Temple's bound as a function of the coupling for a linear rotor in an axial field

(a) A linear rotor has H = L² + V with V = gP and P = −cos θ + cos³θ, in units of its rotational constant. E₀ is its lowest energy with L_z = 2. Enclose E₀ by explicit functions of a small g ≥ 0.
(b) As in (a), with P = −2 cos θ + cos³θ.
(c) As in (a), with P = −4 cos θ + cos³θ.

Bounds are rounded outwards (lower ones down, upper ones up). Percentage gaps come from the rounded numbers as printed.

(a) Writing ψ = f(θ) sin²θ e^(2iϕ) turns H into −∇² + V on f, where ∇²f = f″ + 5f′ cot θ, with weight sin⁵θ, and V gains the constant 6. Put c = cos θ ∈ [−1, 1].

At g = 0, φ = 1 has energy 6 and the next level is 12. As
  P + 2/5 = c³ − c + 2/5 = (c − 3/5)²(c + 11/10) + (1/10)(c − 1/5)² ≥ 0
the next level stays at or above 12 − 2g/5. Averaging over the normalized measure, ⟨cⁿ⁺²⟩/⟨cⁿ⟩ = (n + 1)/(n + 7) and odd moments vanish, so ⟨c²⟩ = 1/7, ⟨c⁴⟩ = 1/21, ⟨c⁶⟩ = 5/231, ⟨c⁸⟩ = 5/429, ⟨c¹⁰⟩ = 1/143 and ⟨c¹²⟩ = 1/221. Then
  ⟨P⟩ = ⟨c³ − c⟩ = 0
  ⟨P²⟩ = ⟨c⁶ − 2c⁴ + c²⟩ = 5/231 − 2/21 + 1/7 = 16/231
so for g < 15, Temple's inequality puts E₀ between η = 6 and η − (16/231)g²/(6 − 2g/5).

The state f = (1 + gh)φ with h = c/8 − c³/24 has ⟨h⟩ = 0 and cancels the first order, leaving (H − η)f = g²Rφ with R = Ph = −c⁶/24 + c⁴/6 − c²/8. Here
  ⟨h²⟩ = ⟨c⁶/576 − c⁴/96 + c²/64⟩ = 5/133056 − 1/2016 + 1/448 = 59/33264
  ⟨R⟩ = ⟨−c⁶/24 + c⁴/6 − c²/8⟩ = −5/5544 + 1/126 − 1/56 = −5/462
  ⟨hR⟩ = ⟨c⁹/576 − 7c⁷/576 + 5c⁵/192 − c³/64⟩ = 0
  ⟨R²⟩ = ⟨c¹²/576 − c¹⁰/72 + 11c⁸/288 − c⁶/24 + c⁴/64⟩ = 1/127296 − 1/10296 + 5/11232 − 5/5544 + 1/1344 = 1/5049
So the squared norm is N = 1 + 59g²/33264, and the form of H − η is q = −5g²/462. With Δ = 6 − 2g/5, Temple's inequality reads (Δq − g⁴⟨R²⟩)/(ΔN − q) ≤ E₀ − η ≤ q/N while ΔN > q, that is
  (−5g²/77 + g³/231 − g⁴/5049)/(6 − 2g/5 + 17g²/792 − 59g³/83160) ≤ E₀ − η ≤ (−5g²/462)/(1 + 59g²/33264)
Both sides start with the second-order term −5g²/462.

At three couplings, the last bounds on E₀ and their gap as a share of the second-order term are
g | lower | upper | numerical (uncertified) | size of that term | gap
3/2 | 5.975670 | 5.975747 | 5.975721 | 0.0244 | 0.32%
4 | 5.8270 | 5.8317 | 5.8303 | 0.173 | 2.7%
8 | 5.278 | 5.378 | 5.357 | 0.693 | 14%

(b) At g = 0, φ = 1 has energy 6 and the next level is 12. As
  P + 7/6 = c³ − 2c + 7/6 = (c − 3/4)²(c + 3/2) + (31/96 − 5c/16) ≥ 0
the next level stays at or above 12 − 7g/6. Averaging over the normalized measure, ⟨cⁿ⁺²⟩/⟨cⁿ⟩ = (n + 1)/(n + 7) and odd moments vanish, so ⟨c²⟩ = 1/7, ⟨c⁴⟩ = 1/21, ⟨c⁶⟩ = 5/231, ⟨c⁸⟩ = 5/429, ⟨c¹⁰⟩ = 1/143 and ⟨c¹²⟩ = 1/221. Then
  ⟨P⟩ = ⟨c³ − 2c⟩ = 0
  ⟨P²⟩ = ⟨c⁶ − 4c⁴ + 4c²⟩ = 5/231 − 4/21 + 4/7 = 31/77
so for g < 36/7, Temple's inequality puts E₀ between η = 6 and η − (31/77)g²/(6 − 7g/6).

The state f = (1 + gh)φ with h = 7c/24 − c³/24 has ⟨h⟩ = 0 and cancels the first order, leaving (H − η)f = g²Rφ with R = Ph = −c⁶/24 + 3c⁴/8 − 7c²/12. Here
  ⟨h²⟩ = ⟨c⁶/576 − 7c⁴/288 + 49c²/576⟩ = 5/133056 − 1/864 + 7/576 = 367/33264
  ⟨R⟩ = ⟨−c⁶/24 + 3c⁴/8 − 7c²/12⟩ = −5/5544 + 1/56 − 1/12 = −46/693
  ⟨hR⟩ = ⟨c⁹/576 − c⁷/36 + 77c⁵/576 − 49c³/288⟩ = 0
  ⟨R²⟩ = ⟨c¹²/576 − c¹⁰/32 + 109c⁸/576 − 7c⁶/16 + 49c⁴/144⟩ = 1/127296 − 1/4576 + 545/247104 − 5/528 + 7/432 = 9167/1050192
So the squared norm is N = 1 + 367g²/33264, and the form of H − η is q = −46g²/693. With Δ = 6 − 7g/6, Temple's inequality reads (Δq − g⁴⟨R²⟩)/(ΔN − q) ≤ E₀ − η ≤ q/N while ΔN > q, that is
  (−92g²/231 + 23g³/297 − 9167g⁴/1050192)/(6 − 7g/6 + 35g²/264 − 367g³/28512) ≤ E₀ − η ≤ (−46g²/693)/(1 + 367g²/33264)
Both sides start with the second-order term −46g²/693.

At three couplings, the last bounds on E₀ and their gap as a share of the second-order term are
g | lower | upper | numerical (uncertified) | size of that term | gap
1/2 | 5.983401 | 5.983452 | 5.983432 | 0.0166 | 0.31%
3/2 | 5.8492 | 5.8543 | 5.8528 | 0.149 | 3.4%
3 | 5.342 | 5.457 | 5.433 | 0.597 | 19%

(c) At g = 0, φ = 1 has energy 6 and the next level is 12. As
  P + 3 = c³ − 4c + 3 = (1 − c)[(1 − c)(c + 2) + 1] ≥ 0
the next level stays at or above 12 − 3g. Averaging over the normalized measure, ⟨cⁿ⁺²⟩/⟨cⁿ⟩ = (n + 1)/(n + 7) and odd moments vanish, so ⟨c²⟩ = 1/7, ⟨c⁴⟩ = 1/21, ⟨c⁶⟩ = 5/231, ⟨c⁸⟩ = 5/429, ⟨c¹⁰⟩ = 1/143 and ⟨c¹²⟩ = 1/221. Then
  ⟨P⟩ = ⟨c³ − 4c⟩ = 0
  ⟨P²⟩ = ⟨c⁶ − 8c⁴ + 16c²⟩ = 5/231 − 8/21 + 16/7 = 445/231
so for g < 2, Temple's inequality puts E₀ between η = 6 and η − (445/231)g²/(6 − 3g).

The state f = (1 + gh)φ with h = 5c/8 − c³/24 has ⟨h⟩ = 0 and cancels the first order, leaving (H − η)f = g²Rφ with R = Ph = −c⁶/24 + 19c⁴/24 − 5c²/2. Here
  ⟨h²⟩ = ⟨c⁶/576 − 5c⁴/96 + 25c²/64⟩ = 5/133056 − 5/2016 + 25/448 = 1775/33264
  ⟨R⟩ = ⟨−c⁶/24 + 19c⁴/24 − 5c²/2⟩ = −5/5544 + 19/504 − 5/14 = −74/231
  ⟨hR⟩ = ⟨c⁹/576 − 17c⁷/288 + 115c⁵/192 − 25c³/16⟩ = 0
  ⟨R²⟩ = ⟨c¹²/576 − 19c¹⁰/288 + 481c⁸/576 − 95c⁶/24 + 25c⁴/4⟩ = 1/127296 − 19/41184 + 185/19008 − 475/5544 + 25/84 = 1626265/7351344
So the squared norm is N = 1 + 1775g²/33264, and the form of H − η is q = −74g²/231. With Δ = 6 − 3g, Temple's inequality reads (Δq − g⁴⟨R²⟩)/(ΔN − q) ≤ E₀ − η ≤ q/N while ΔN > q, that is
  (−148g²/77 + 74g³/77 − 1626265g⁴/7351344)/(6 − 3g + 3551g²/5544 − 1775g³/11088) ≤ E₀ − η ≤ (−74g²/231)/(1 + 1775g²/33264)
Both sides start with the second-order term −74g²/231.

At three couplings, the last bounds on E₀ and their gap as a share of the second-order term are
g | lower | upper | numerical (uncertified) | size of that term | gap
1/5 | 5.987178 | 5.987214 | 5.987200 | 0.0128 | 0.28%
1/2 | 5.91935 | 5.92097 | 5.92045 | 0.0801 | 2.0%
1 | 5.660 | 5.696 | 5.688 | 0.320 | 11%